Lower bounds from smaller clusters, for t d p̄ p̄

Four point charges move in continuous three-dimensional space, with H = Σ pᵢ²/2mᵢ + Σᵢ<ⱼ qᵢqⱼ/rᵢⱼ and ħ = 1. Particles 1 to 4 are t, d, p̄, p̄, with charges +1, +1, −1, −1 and masses 26.58, 17.75, 8.88, 8.88 in muon masses, so that energies are in muonic hartree. Only Coulomb forces act, and nothing decays. E is the bottom of the spectrum, at zero total momentum, with identical particles symmetric in space. Labels such as 13 name groups of particles. Bound E by splitting H.

Bounds are rounded outwards (lower ones down, upper ones up), with the hydrogen molecules' inverse masses rounded down. Gaps, and percentages of them, come from the printed numbers.

If H is split into pieces, E is at least the sum of their ground energies. An attraction −g/r with kinetic energy νk²/2, where the momentum k is conjugate to the separation, has the ground energy −g²/(2ν). An isolated pair has ν = 1/mᵢ + 1/mⱼ:
attracting pairs | g | ν | energy alone
13, 14 | 1 | 1/26.58 + 1/8.88 | −3.328
23, 24 | 1 | 1/17.75 + 1/8.88 | −2.959

Drop the repulsions (12, 34) and divide each particle's kinetic energy equally among its attractions. Rounded down, the pairs get ν₁₃ = ν₁₄ = 0.07511; ν₂₃ = ν₂₄ = 0.08447, so E ≥ −½[2 × 1/0.07511 + 2 × 1/0.08447] ≥ −25.153. Better, particle 1 gives 0.5 to 13 and 0.5 to 14; 2 gives 0.5 to 23 and 0.5 to 24; 3 gives 0.54 to 13 and 0.46 to 23; 4 gives 0.54 to 14 and 0.46 to 24. Then ν₁₃ = ν₁₄ = 0.07962; ν₂₃ = ν₂₄ = 0.07997, and E ≥ −½[2 × 1/0.07962 + 2 × 1/0.07997] ≥ −25.065.

At zero total momentum p₁ can be eliminated, and any combination Σcₙpₙ with cⱼ − cᵢ = 1 (and c₁ = 0) is conjugate to the separation of i and j. A semidefinite program picks
k₁₃ = 0.423p₂ + p₃ + 0.254p₄, ν₁₃ = 0.1096
k₁₄ = 0.423p₂ + 0.254p₃ + p₄, ν₁₄ = 0.1096
k₂₃ = −0.485p₂ + 0.515p₃ − 0.151p₄, ν₂₃ = 0.1161
k₂₄ = −0.485p₂ − 0.151p₃ + 0.515p₄, ν₂₄ = 0.1161
To three decimals, Σνk² is 0.094p₂² + 0.15p₃² + 0.15p₄² + 0.075p₂·p₃ + 0.075p₂·p₄ + 0.075p₃·p₄, and twice the kinetic energy is 0.094p₂² + 0.15p₃² + 0.15p₄² + 0.075p₂·p₃ + 0.075p₂·p₄ + 0.075p₃·p₄. Unrounded, the latter minus the former is positive semidefinite. So E ≥ −½[2 × 1/0.1096 + 2 × 1/0.1161] ≥ −17.738.

A triple can also keep part of a repulsion. Each takes a positive part of the kinetic form, which fixes its three ν (rounded here, with their shares of the isolated values; the rest of each is spent in triples that lack that pair). Its energy is at least inf (hφ)/φ for its Hamiltonian h and any φ > 0 (Barta). Here log φ is a polynomial of 255 terms in compactified distances, and Bernstein expansions verify the infimum. With optimized shares:
134: potential −0.47/r₁₃ − 0.47/r₁₄ + 0.54/r₃₄, with ν₁₃ = 0.05926 (39%), ν₁₄ = 0.05926 (39%), ν₃₄ = 0.00949 (4.2%). Its pair 13 alone would have −1.864, and the triple is above −1.8810.
234: potential −0.42/r₂₃ − 0.42/r₂₄ + 0.46/r₃₄, with ν₂₃ = 0.06258 (37%), ν₂₄ = 0.06258 (37%), ν₃₄ = 0.00853 (3.8%). Its pair 23 alone would have −1.409, and the triple is above −1.4742.
123 (and likewise 124): potential −0.53/r₁₃ − 0.58/r₂₃ + 0.5/r₁₂, with ν₁₃ = 0.08592 (57%), ν₂₃ = 0.10013 (59%), ν₁₂ = 0.00568 (6.0%). Its pair 23 alone would have −1.680, and the triple is above −2.0498.
So E ≥ −1.8810 − 1.4742 − 2 × 2.0498 ≥ −7.455.

Alternatively, keep all six forces. At each distance R of its nuclei, a hydrogen molecule's electrons lie above the clamped curve W(R), which includes 1/R and is bounded below separately. Let −ε(s) be the resulting lower bound on the nuclear motion sk²/2 + W, so that ε(0) = 1.1746. Let 3 and 4 play the molecule's electrons, with an inverse mass of at least a = 0.1126, and keep only the relative motion of 1 and 2, whose inverse masses, rounded down, add up to ν = 0.09395. Scaling gives s = ν/a ≥ 0.83, and E ≥ −ε/a = −1.0118/0.1126 ≥ −8.986. Better, give a share θ of the whole potential to this molecule, with a = 0.1114, and the rest to a second, of opposite charges, in which 1 and 2 play the electrons, with inverse mass b = 0.03762. What is left lets the nuclei vibrate with s = (0.09395 − 2b)/a ≥ 0.16 and (0.2252 − 2a)/b ≥ 0.063. So E ≥ −1.0707θ²/a − 1.1050(1 − θ)²/b, whose maximum, near θ = 0.753, is at least −7.242. The value ε = 1.0118 isn't set by the well, but is all that is proved about W beyond R = 170.

From above, 200 correlated Gaussians give E ≤ −6.542, in ball arithmetic. Relative to that energy:
pieces | E ≥ | gap | seconds
pairs, equal shares | −25.153 | 284% | –
pairs, tuned shares | −25.065 | 283% | –
pairs, mixed momenta | −17.738 | 171% | 0.02
triples | −7.455 | 14% | 61
one hydrogen molecule | −8.986 | 37% | –
two hydrogen molecules | −7.242 | 11% | –
Thus −7.242 ≤ E ≤ −6.542, from the row for two hydrogen molecules. Triples close 92% of the gap that pairs leave.

The rest is uncertified. The triples' own trial energies add up to −7.417, so up to about 4.2% of their gap comes from bounding them, and the rest from the splitting. With the repulsions dropped, the best triples would give about −17.1. In the Gaussian state the repulsion is 2.98 (12) and 2.85 (34), or 52% of the pairs' gap of 11.196. Each triple's mean in that state exceeds its bound. The last column is the loss, relative to |E|, of the best splitting without that triple and its copies.
triple | mean | excess, over all copies | loss without it
134 | −1.6050 | 0.2760 | 18%
234 | −1.2196 | 0.2546 | 15%
123 (×2) | −1.8588 | 0.3820 | 71%

The relaxations' optimal ⟨1/r⟩, beside the Gaussian state's:
pairs | coupling | pairs' optimum | triples' optimum | Gaussians
12 | +1 | dropped | 3.0 | 2.98
13, 14 | −1 | 9.12 | 5.3 | 4.95
23, 24 | −1 | 8.61 | 4.8 | 4.51
34 | +1 | dropped | 2.4 | 2.85